25 free fermions in a dodecomino

· · · A · ·
· B C D E F
G H I J · ·
K L · · · ·

A to L are unit squares. Spinless fermions fill the lowest 25 levels λₙ of the continuum −∇² in their union, which has hard walls. Bound each level and the total energy. Is Weyl's two-term formula a bound?

Bounds are rounded outwards (lower ones down, upper ones up). Gaps and percentages come from the printed numbers.

With area 12, the Li–Yau bound on the sum is 2π×25²/12 ≥ 327.2. Cutting the region into rectangles, and freeing each side that isn't entirely wall, lowers every level. A rectangle's levels are π² times the sum of (half-waves/length)² along x and y:

piece | size | hard on | levels/π²
A | 1×1 | left, right, top | 1 + (1/2)² = 5/4; too high: 1 + (3/2)² = 13/4
B | 1×1 | left, top | (1/2)² + (1/2)² = 1/2; (1/2)² + (3/2)² = 5/2; (3/2)² + (1/2)² = 5/2; too high: (3/2)² + (3/2)² = 9/2
CDIJ | 2×2 | bottom | 0 + (1/4)² = 1/16; (1/2)² + (1/4)² = 5/16; 0 + (3/4)² = 9/16; (1/2)² + (3/4)² = 13/16; 1 + (1/4)² = 17/16; 0 + (5/4)² = 25/16; 1 + (3/4)² = 25/16; (1/2)² + (5/4)² = 29/16; (3/2)² + (1/4)² = 37/16; 1 + (5/4)² = 41/16; too high: (3/2)² + (3/4)² = 45/16
EF | 2×1 | right, bottom, top | (1/4)² + 1 = 17/16; (3/4)² + 1 = 25/16; (5/4)² + 1 = 41/16; too high: (1/4)² + 2² = 65/16
GHKL | 2×2 | left, bottom | (1/4)² + (1/4)² = 1/8; (1/4)² + (3/4)² = 5/8; (3/4)² + (1/4)² = 5/8; (3/4)² + (3/4)² = 9/8; (1/4)² + (5/4)² = 13/8; (5/4)² + (1/4)² = 13/8; (3/4)² + (5/4)² = 17/8; (5/4)² + (3/4)² = 17/8; too high: (1/4)² + (7/4)² = 25/8

Hard partitions raise every level:

piece | size | levels/π²
A, G | 1×1 | 1 + 1 = 2; too high: 1 + 2² = 5
BCDHIJ | 3×2 | (1/3)² + (1/2)² = 13/36; (2/3)² + (1/2)² = 25/36; (1/3)² + 1 = 10/9; 1 + (1/2)² = 5/4; (2/3)² + 1 = 13/9; 1 + 1 = 2; (4/3)² + (1/2)² = 73/36; (1/3)² + (3/2)² = 85/36; (2/3)² + (3/2)² = 97/36; (4/3)² + 1 = 25/9; (5/3)² + (1/2)² = 109/36; 1 + (3/2)² = 13/4; (5/3)² + 1 = 34/9; (4/3)² + (3/2)² = 145/36; (1/3)² + 2² = 37/9; 2² + (1/2)² = 17/4; too high: (2/3)² + 2² = 40/9
EF, KL | 2×1 | (1/2)² + 1 = 5/4; 1 + 1 = 2; (3/2)² + 1 = 13/4; (1/2)² + 2² = 17/4; too high: 1 + 2² = 5

Crouzeix–Raviart levels μₙ on triangles of diameter at most h give 1/λₙ ≤ 1/μₙ + (0.1893h)² (Liu). This proves λ₂₇ ≥ 38.4, which lets the Lehmann–Goerisch method turn 26 piecewise polynomial Ritz functions into lower bounds. Level by level, there are four lower bounds and two upper ones:

n | ≥ cut | ≥ enclosing 6×4 box | ≥ Liu | ≥ Lehmann | ≤ Ritz | ≤ partitioned
1 | 0.61 | 0.89 | 3.06 | 3.0811 | 3.0812 | 3.57
2 | 1.23 | 1.71 | 4.44 | 4.4738 | 4.4740 | 6.86
3 | 3.08 | 2.74 | 6.32 | 6.3676 | 6.3677 | 10.97
4 | 4.93 | 3.08 | 9.00 | 9.0822 | 9.0823 | 12.34
5 | 5.55 | 3.56 | 10.32 | 10.3924 | 10.3925 | 12.34
6 | 6.16 | 4.93 | 11.69 | 11.7709 | 11.7710 | 12.34
7 | 6.16 | 5.00 | 11.82 | 11.9042 | 11.9043 | 14.26
8 | 8.01 | 5.82 | 12.92 | 13.0025 | 13.0026 | 19.74
9 | 10.48 | 6.64 | 13.71 | 13.8066 | 13.8067 | 19.74
10 | 10.48 | 6.85 | 15.57 | 15.7004 | 15.7005 | 19.74
11 | 11.10 | 7.47 | 16.87 | 16.9895 | 16.9896 | 19.74
12 | 12.33 | 8.01 | 19.22 | 19.4218 | 19.4219 | 19.74
13 | 15.42 | 9.32 | 19.60 | 19.7392 | 19.7393 | 20.02
14 | 15.42 | 9.93 | 21.52 | 21.7714 | 21.7716 | 23.31
15 | 15.42 | 10.14 | 22.02 | 22.2606 | 22.2608 | 26.60
16 | 16.03 | 10.48 | 22.99 | 23.2550 | 23.2552 | 27.42
17 | 16.03 | 10.96 | 24.63 | 24.9302 | 24.9304 | 29.89
18 | 17.88 | 12.33 | 25.63 | 25.9515 | 25.9518 | 32.08
19 | 20.97 | 12.33 | 27.35 | 27.6564 | 27.6568 | 32.08
20 | 20.97 | 12.40 | 28.75 | 29.0939 | 29.0945 | 32.08
21 | 22.82 | 14.05 | 29.28 | 29.6699 | 29.6705 | 37.29
22 | 24.67 | 14.25 | 31.50 | 31.9251 | 31.9263 | 39.76
23 | 24.67 | 15.42 | 32.51 | 32.9461 | 32.9478 | 40.58
24 | 25.29 | 15.69 | 34.60 | 35.1184 | 35.1215 | 41.95
25 | 25.29 | 15.90 | 35.39 | 36.0115 | 36.0172 | 41.95

Below, bracketing sums the cut and partitioned columns, and the finer Liu row and the last row sum theirs. The other rows are separate runs. Rows with a polynomial degree use Lehmann–Goerisch and Ritz, on meshes that are plain or graded towards the re-entrant corners. Liu's totals are compared with the last upper bound.

method | size | total ≥ | total ≤ | gap/upper | time
bracketing | 5 and 5 pieces | 341 | 597 | 43% | –
Liu, h = 0.35 | 536 edges | 425.6 | – | 14% | 70 ms
Liu, h = 0.088 | 9056 edges | 490.7 | – | 1.1% | 1.1 s
degree 2 | 153 functions | no bound, as Ritz value 26 is 41.99 | 526.1 | – | 9 ms
degree 3 | 373 functions | 456 | 499 | 8.6% | 30 ms
degree 3, graded | 883 functions | 473 | 498 | 5.0% | 60 ms
degree 5, graded | 4001 functions | 496.322 | 496.338 | 0.0032% | 0.3 s

With perimeter 20, Weyl's (12λ − 20√λ)/(4π) = n − 1/2 gives 3.75, 5.47, 7.04, 8.53, 9.98, 11.4, 12.8, 14.1, 15.5, 16.8, 18.1, 19.4, 20.7, 21.9, 23.2, 24.5, 25.7, 27.0, 28.2, 29.5, 30.7, 31.9, 33.2, 34.4, 35.6. It is over 0.6% too high for n = 1, 2, 3, 7, 8, 9, 10, 11, 13, 15, 16, 17, 18, 19, 20, 21 and 23 and over 0.6% too low for n = 4, 5, 6, 24 and 25, so it bounds the levels from neither side. Its total is 509.